Ground-state bootstrap of two coupled Kerr oscillators with one-photon driving

Bosonic modes a and b have, with no cut-off on the number of quanta,
  H = a†²a² + 2a†a + 0.5(a† + a) + 0.5b†²b² + 2b†b − 2(a†b† + ab) + 2(a†b + b†a).
Bound its lowest eigenvalue E₀ on both sides.

Bounds, including derived ones, are rounded outwards (lower ones down, upper ones up). Widths and growth factors come from the printed numbers.

Means are taken in a ground state, averaged over complex conjugation, so they are real. The equations of motion are
  [a, H] = 2a†a² + 2a − 2b† + 2b + 0.5
  [b, H] = b†b² − 2a† + 2a + 2b
Stationarity, ⟨[O, H]⟩ = 0, gives
  O = a: 2⟨a†a²⟩ + 2⟨a⟩ + 0.5 = 0
  O = b: ⟨b†b²⟩ + 2⟨b⟩ = 0
  O = a²: 4⟨a†a³⟩ + 6⟨a²⟩ + 4⟨ab⟩ − 4⟨b†a⟩ + ⟨a⟩ = 0
  O = a†b: −2⟨a†b†a²⟩ + ⟨b†²ab⟩ − 2⟨a²⟩ + 2⟨a†a⟩ + 2⟨b²⟩ − 2⟨b†b⟩ − 0.5⟨b⟩ = 0
  O = ab: 2⟨a†a²b⟩ + ⟨b†ab²⟩ + 2⟨a²⟩ − 2⟨a†a⟩ + 4⟨ab⟩ + 2⟨b²⟩ − 2⟨b†b⟩ + 0.5⟨b⟩ − 2 = 0
No operator lowers the ground energy, so ⟨O†[H, O]⟩ ≥ 0:
  O = a: −2⟨a†²a²⟩ − 2⟨a†a⟩ + 2⟨ab⟩ − 2⟨b†a⟩ − 0.5⟨a⟩ ≥ 0
  O = a†: 2⟨a†²a²⟩ + 6⟨a†a⟩ − 2⟨ab⟩ + 2⟨b†a⟩ + 0.5⟨a⟩ + 2 ≥ 0
  O = b: −⟨b†²b²⟩ + 2⟨ab⟩ − 2⟨b†a⟩ − 2⟨b†b⟩ ≥ 0
  O = b†: ⟨b†²b²⟩ − 2⟨ab⟩ + 2⟨b†a⟩ + 4⟨b†b⟩ + 2 ≥ 0
  O = a†a: 2⟨ab⟩ − 2⟨b†a⟩ − 0.5⟨a⟩ ≥ 0
  O = a†b: 2⟨a†²b†a²b⟩ − ⟨a†b†²ab²⟩ + 2⟨a†a²b⟩ − 2⟨a†b†a²⟩ + 4⟨a†b†ab⟩ − 2⟨b†ab²⟩ + 2⟨b†²ab⟩ − ⟨b†²b²⟩ + 0.5⟨b†ab⟩ + 4⟨ab⟩ − 2⟨b†a⟩ ≥ 0

By themselves, squares O†O with O above degree 2 add nothing, since their leading terms can't cancel. They count in the rows that impose both ⟨O†O⟩ ≥ 0 and ⟨O†[H, O]⟩ ≥ 0. The table has the least and greatest ⟨H⟩ that the constraints allow, for all O up to a degree, from exactly checked semidefinite duals. The width between them is relative to 0.567, the best upper bound's gain over the best coherent state, whose energy is about −2.828.

constraints | free moments | lower | upper | width | seconds
squares only | 37 | −3.479 | none | — | 0.05
both, degree 2 | 51 | −3.472 | −1.869 | 2.8 | 0.1
both, degree 3 | 120 | −3.3985 | −3.377 | 0.038 | 2
both, degree 4 | 228 | −3.3953531 | −3.3886 | 0.012 | 28

A trial state with 30 oscillator states a mode gives E₀ ≤ −3.3953500. With constraints left out at degree 3, each bound's distance from the opposite end of the best interval, [−3.3953531, −3.3953500], grows by the factor in brackets:

restriction | lower | upper
O above degree 2 only annihilates | −3.422 (×8.5) | −3.137 (×14)
O above degree 2 has at most one creation operator | −3.4044 (×2.9) | −3.316 (×4.3)
no O above degree 2 mixes modes | −3.413 (×5.6) | −2.991 (×22)
⟨O†[H, O]⟩ ≥ 0 only to degree 2, stationarity kept | −3.3997 (×1.4) | −3.341 (×3.0)
⟨O†O⟩ only to degree 2 | −3.431 (×11) | −3.045 (×19)

With ⟨H⟩ at most the trial state's energy, the constraints bound other means, beside uncertified values.

mean of | certified at degree 3 | an optimum with squares only
a†a | [1.338, 1.358] | 1.30
b†b | [1.622, 1.652] | 1.56
a†²a² | [1.486, 1.510] | 1.47
a† + a | [−0.2434, −0.2355] | −0.32
a†² + a² | [−2.254, −2.229] | −2.22
a†b + b†a | [−2.812, −2.761] | −2.65
a†b† + ab | [3.183, 3.204] | 3.21
a†b†ab | [2.562, 2.593] | 2.62

The best coherent state, rounded to a = −0.1 + 1.1i and b = −1.2i, gives E₀ ≤ −2.814. The ratio ⟨a†²a²⟩/⟨a†a⟩² is in [0.805, 0.844], so the number distribution is narrower than Poisson's. The covariance of a†a and b†b is positive, in [0.31, 0.43].